A ground-state bootstrap for the J₁–J₂ XX chain

Each site n ∈ ℤ has a spin ½, with Pauli matrices Xₙ, Yₙ, Zₙ, and

H = Σₙ [XₙXₙ₊₁ + YₙYₙ₊₁ − 2 (XₙXₙ₊₂ + YₙYₙ₊₂)].

Without a trial state, bound ⟨XₙXₙ₊₂⟩ and the energy per site, e, in every translation-invariant ground state.

Bounds are rounded outwards (lower ones down, upper ones up). Widths and percentages come from the printed bounds.

A ground state is stationary and no local operator A can lower its energy, so ⟨[H, A]⟩ = 0 and ⟨A†[H, A]⟩ ≥ 0. Here

[H, Xₙ] = 2i(−Yₙ₋₁Zₙ − ZₙYₙ₊₁ + 2Yₙ₋₂Zₙ + 2ZₙYₙ₊₂),
[H, Yₙ] = 2i(Xₙ₋₁Zₙ + ZₙXₙ₊₁ − 2Xₙ₋₂Zₙ − 2ZₙXₙ₊₂),
[H, Zₙ] = 2i(−Xₙ₋₁Yₙ + Yₙ₋₁Xₙ + XₙYₙ₊₁ − YₙXₙ₊₁ + 2Xₙ₋₂Yₙ − 2Yₙ₋₂Xₙ − 2XₙYₙ₊₂ + 2YₙXₙ₊₂).

A semidefinite program over locally translation-invariant density matrices on four spins gives only ⟨XₙXₙ₊₂⟩ ≥ −1. Each line adds one equation, or the real part of one inequality, rescaled and with its strings translated to the origin. It was picked for its gain and brevity, from up to 12 violated ones tried at that step. Its value at the previous optimum and the program's new bound follow. Any last steps that gained almost nothing are left out.
- A = Y₁Y₂: ⟨X₁X₂ − 4X₁X₃⟩ ≤ 0 (was 4.00), and now ⟨XₙXₙ₊₂⟩ ≥ −0.112.

Starting afresh from e ≤ 4.001:
- A = Z₁Z₂: ⟨X₁X₂ + Y₁Y₂ − 4X₁X₃ − 4Y₁Y₃⟩ ≤ 0 (was 8.00), and now e ≤ 0.572.
- A = Z₁ − Z₂: ⟨3X₁X₂ + 3Y₁Y₂ − 4X₁X₃ − 4Y₁Y₃⟩ ≤ 0 (was 2.29), and now e ≤ 0.001.
No short condition was found that clearly improves ⟨XₙXₙ₊₂⟩ ≤ 1.

The state may be averaged over complex conjugation and over the Pauli strings that commute with H, which settles many equations. With the remaining ones that fit the window (for single strings A within it), and the inequalities of all A on k adjacent spins, the bounds are as follows. Widths are those of e, relative to the estimate |e| ≈ 3.41939 from the trial state below.

spins | k | equations | ⟨XₙXₙ₊₂⟩ | e | width / |e| | time
3 | 1 | 0 | −0.201 to 1 | −4.450 to 0.001 | 130% | 0.07 s
4 | 2 | 0 | −0.112 to 1 | −4.450 to −0.341 | 120% | 0.1 s
5 | 3 | 6 | 0.082 to 0.947 | −3.693 to −1.387 | 67% | 0.3 s
6 | 4 | 18 | 0.171 to 0.922 | −3.688 to −1.995 | 50% | 8 s

A matrix-product state of bond dimension 32 has ⟨XₙXₙ₊₂⟩ = 0.6307 and proves e ≤ −3.41939. On six spins:

conditions | ⟨XₙXₙ₊₂⟩
equations only | −0.970 to 0.967
equations, k = 1 | −0.201 to 0.967
equations, k = 2 | −0.103 to 0.967
equations, k = 3 | 0.097 to 0.926
equations, k = 4 | 0.171 to 0.922
e ≤ −3.41939 only | 0.221 to 0.942
equations, k = 4, e ≤ −3.41939 | 0.316 to 0.860

On six spins positivity alone gives e ≥ −3.688, and commutators add nothing to these digits. Without a trial state, the best bounds are 0.171 ≤ ⟨XₙXₙ₊₂⟩ ≤ 0.922 and −3.688 ≤ e ≤ −1.995. They come from the first table's row for six spins. The programs' certificates are not printed.